Spin conditions in density-matrix bounds: GaP, (6e, 7o)

The bond length is set to 2.23 Å. H is the Coulomb Hamiltonian of 6 electrons in the 7 natural orbitals of a CASSCF/cc-pVDZ solution, averaged equally over ³B₁ and ¹B₁, with 20 inner orbitals (11 a₁, 1 a₂, 4 b₁, 4 b₂) kept full. This finite model is defined by its integrals in double precision, and its lower bounds say nothing about the continuum.

Orbitals (C2v labels; main atomic weights):
1 (a₁): σ; Ga 4s 54%, P 3p 35%
2 (b₂): π; P 3p 74%, Ga 4p 25%
3 (a₁): σ; Ga 4p 41%, P 3p 33%
4 (b₁): π; P 3p 85%, Ga 4p 14%
5 (b₂): π*; Ga 4p 70%, P 3p 26%
6 (a₁): σ*; Ga 4p 40%, P 3p 28%, non-valence 14%
7 (b₁): π*; Ga 4p 78%, P 3p 15%

The determinant Φ with occupations |2211000⟩ and unpaired spins up lies at −2263.8994 hartree. E is H's lowest triplet eigenvalue, in millihartree (mEh) from there, and −E will be called the correlation energy. How much does each way of imposing the spin tighten the lower bound, and can the bounds order the triplet and the singlet of this H?

Energy bounds are rounded outwards (lower ones down, upper ones up). The gaps and percentages that follow come from the printed numbers.

⟨H⟩ is linear in the one- and two-electron density matrices (the moments), so its minimum under conditions that every state obeys is a lower bound, here certified in interval arithmetic. The minimizing moments are called the optimum. With annihilators a, occupations n = a†a and their total N, ⟨B†B⟩ ≥ 0 for any linear combination B of monomials aa (D), a†a† (Q) or a†a (G). For aaa (T1) or a†aa (T2), the three-electron terms cancel in ⟨B†B + BB†⟩ ≥ 0. T2′ is ⟨B†B + CC†⟩ ≥ 0, where C is of type a†aa and B adds single annihilators to it.

Full CI (150 ³B₁ functions) gives a state Ψ with the leading weights |2211000⟩ 0.914, |2011200⟩ 0.015, |1121100⟩ 0.012, |1211010⟩ 0.012, |2110101⟩ 0.0072, |1220001⟩ 0.0052 and occupations 1.934, 1.933, 1.013, 0.985, 0.074, 0.029, 0.032. Another triplet lies only about 2.4 mEh higher, so an optimum may resemble a mixture of states more than Ψ. Ψ proves E ≤ −57.949 and is numerically exact, so a lower bound's gap to that is its own slack. The lowest singlet (¹B₁, led by |2211000⟩ 0.912, |2011200⟩ 0.016) is at most −38.015, the lowest quintet (⁵B₁, led by |2111100⟩ 0.945, |1111110⟩ 0.013) is at most 50.0 and the lowest septet (⁷A₁, led by |1111101⟩ 0.974, |1101111⟩ 0.025) is at most 233.0.

With only ⟨X(N − 6)⟩ = 0, for X = 1 or a†a, every spin is admitted. ⟨X(S_z − 1)⟩ = 0 admits every S ≥ 1. ⟨S²⟩ = 2 on spin-averaged moments admits mixtures, such as 2/3 singlet and 1/3 quintet (2/3×0 + 1/3×6 = 2). Those trial states give 2/3×(−38.015) + 1/3×50.0 ≈ −8.7, which is above E, so this mixture does no harm. One can also fix ⟨S²⟩ together with any S_z of the triplet. In the top component, S_z = 1, which is Ψ's and has 4 ↑ and 2 ↓ electrons, ⟨S₋S₊⟩ = 2 − 1×2 = 0, so ⟨XS₊⟩ = 0 as well.

Lower bounds on E, with gaps over the correlation energy (– was not run):
imposed | moments | DQG | DQG+T1 | DQG+T1+T2′ | seconds | ⟨S²⟩ at DQG
no spin | 209 | −86.5 (49%) | −79.0 (36%) | −60.98 (5.2%) | 0.2/0.3/1.3 | 1.94
S², averaged | 209 | −86.5 (49%) | −76.53 (32%) | −60.17 (3.8%) | 0.1/0.3/1.3 | 2.00
S_z = 1 alone | 503 | −70.22 (21%) | −63.65 (9.8%) | – | 0.5/1.0 | 2.12
S², S_z = 0 | 503 | −85.4 (47%) | −74.63 (29%) | – | 0.4/1.0 | 2.00
S², S_z = 1, S₊ | 503 | −69.45 (20%) | −63.44 (9.5%) | −58.401 (0.78%) | 0.5/1.1/5.8 | 2.00

The top component closes 60% of the averaged DQG gap.

With S_z = 1 alone, the DQG optimum breaks ⟨XS₊⟩ = 0 for X = a†₄↓a₄↑.
term of XS₊ | Ψ | that optimum
a†₁↑a†₄↓a₄↑a₁↓ | 0.000 | 0.001
a†₂↑a†₄↓a₄↑a₂↓ | −0.001 | 0.019
a†₃↑a†₄↓a₄↑a₃↓ | −0.002 | 0.000
n₄↓ − n₄↑n₄↓ | 0.003 | 0.031
a†₄↓a†₅↑a₅↓a₄↑ | −0.001 | −0.001
a†₄↓a†₆↑a₆↓a₄↑ | 0.001 | 0.002
a†₄↓a†₇↑a₇↓a₄↑ | 0.000 | −0.007
sum | 0.000 | 0.045

Even in the top component, the DQG optimum violates T1, for example on orbitals 4 [π] and 7 [π*]. For B = a₇↑a₄↓a₄↑ (braces are anticommutators), {B†, B} = n₄↑n₄↓n₇↑ + (1−n₄↑)(1−n₄↓)(1−n₇↑) = 1 − n₄↑ − n₄↓ − n₇↑ + n₄↑n₄↓ + n₄↑n₇↑ + n₄↓n₇↑ has the mean 0.003 in Ψ, but −0.010 in that optimum. Alone, this inequality gives E ≥ −69.30, closing 1.3% of the gap.

There too, the DQG optimum violates T2, for example on orbitals 2, 4 [π] and 5, 7 [π*]. Take B₁ = a†₄↑a₅↑a₂↓, B₂ = a†₄↑a₂↓a₂↑ and B₃ = a†₇↑a₅↑a₂↓.
rounded mean of | Ψ | DQG
{B₁†, B₁} = n₂↓(1−n₄↑)n₅↑ + (1−n₂↓)n₄↑(1−n₅↑) = n₄↑ − n₂↓n₄↑ + n₂↓n₅↑ − n₄↑n₅↑ | 0.010 | 0.340
{B₂†, B₂} = n₂↑n₂↓(1−n₄↑) + (1−n₂↑)(1−n₂↓)n₄↑ | 0.026 | 0.033
{B₃†, B₃} = n₂↓n₅↑(1−n₇↑) + (1−n₂↓)(1−n₅↑)n₇↑ | 0.021 | 0.012
{B₁†, B₂} = −[n₂↓(1−n₄↑) − (1−n₂↓)n₄↑]a†₅↑a₂↑ = −(n₂↓ − n₄↑)a†₅↑a₂↑ | 0.002 | 0.053
{B₁†, B₃} = −[n₂↓n₅↑ − (1−n₂↓)(1−n₅↑)]a†₇↑a₄↑ = (1 − n₂↓ − n₅↑)a†₇↑a₄↑ | 0.002 | −0.027
{B₂†, B₃} = −[n₂↓ + (1−n₂↓)]a†₂↑a†₇↑a₅↑a₄↑ = −a†₂↑a†₇↑a₅↑a₄↑ | 0.018 | 0.021
For B = B₁ − 3B₂ + 4B₃, the last column gives ⟨B†B + BB†⟩ = 0.340 + 9×0.033 + 16×0.012 − 6×0.053 − 8×0.027 − 24×0.021 = −0.209, against 0.152 in Ψ. Alone, this 3×3 block gives E ≥ −69.33, closing 1.0% of the gap.

With averaged moments, the DQG optimum violates T1, for example on orbitals 2 [π] and 5 [π*]. For B = a₅↑a₂↓a₂↑, {B†, B} = n₂↑n₂↓n₅↑ + (1−n₂↑)(1−n₂↓)(1−n₅↑) = 1 − n₂↑ − n₂↓ − n₅↑ + n₂↑n₂↓ + n₂↑n₅↑ + n₂↓n₅↑ has the mean 0.005 in the averaged Ψ, but −0.021 in that optimum.

The singlet is bounded with averaged moments and ⟨S²⟩ = 0. With the top component's bounds and the two trial energies, that encloses its height above the triplet.
conditions | singlet ≥ | at least | at most
DQG | −64.1 | −64.1 − (−57.949) = −6.151 | −38.015 − (−69.45) = 31.435
DQG+T1 | −55.15 | −55.15 − (−57.949) = 2.799 | −38.015 − (−63.44) = 25.425
DQG+T1+T2′ | −39.842 | −39.842 − (−57.949) = 18.107 | −38.015 − (−58.401) = 20.386
DQG+T1 proves that the triplet is the lower of the two in these orbitals, and the last rung pins the splitting to a width of 2.279, or 11% of the trial energies' difference.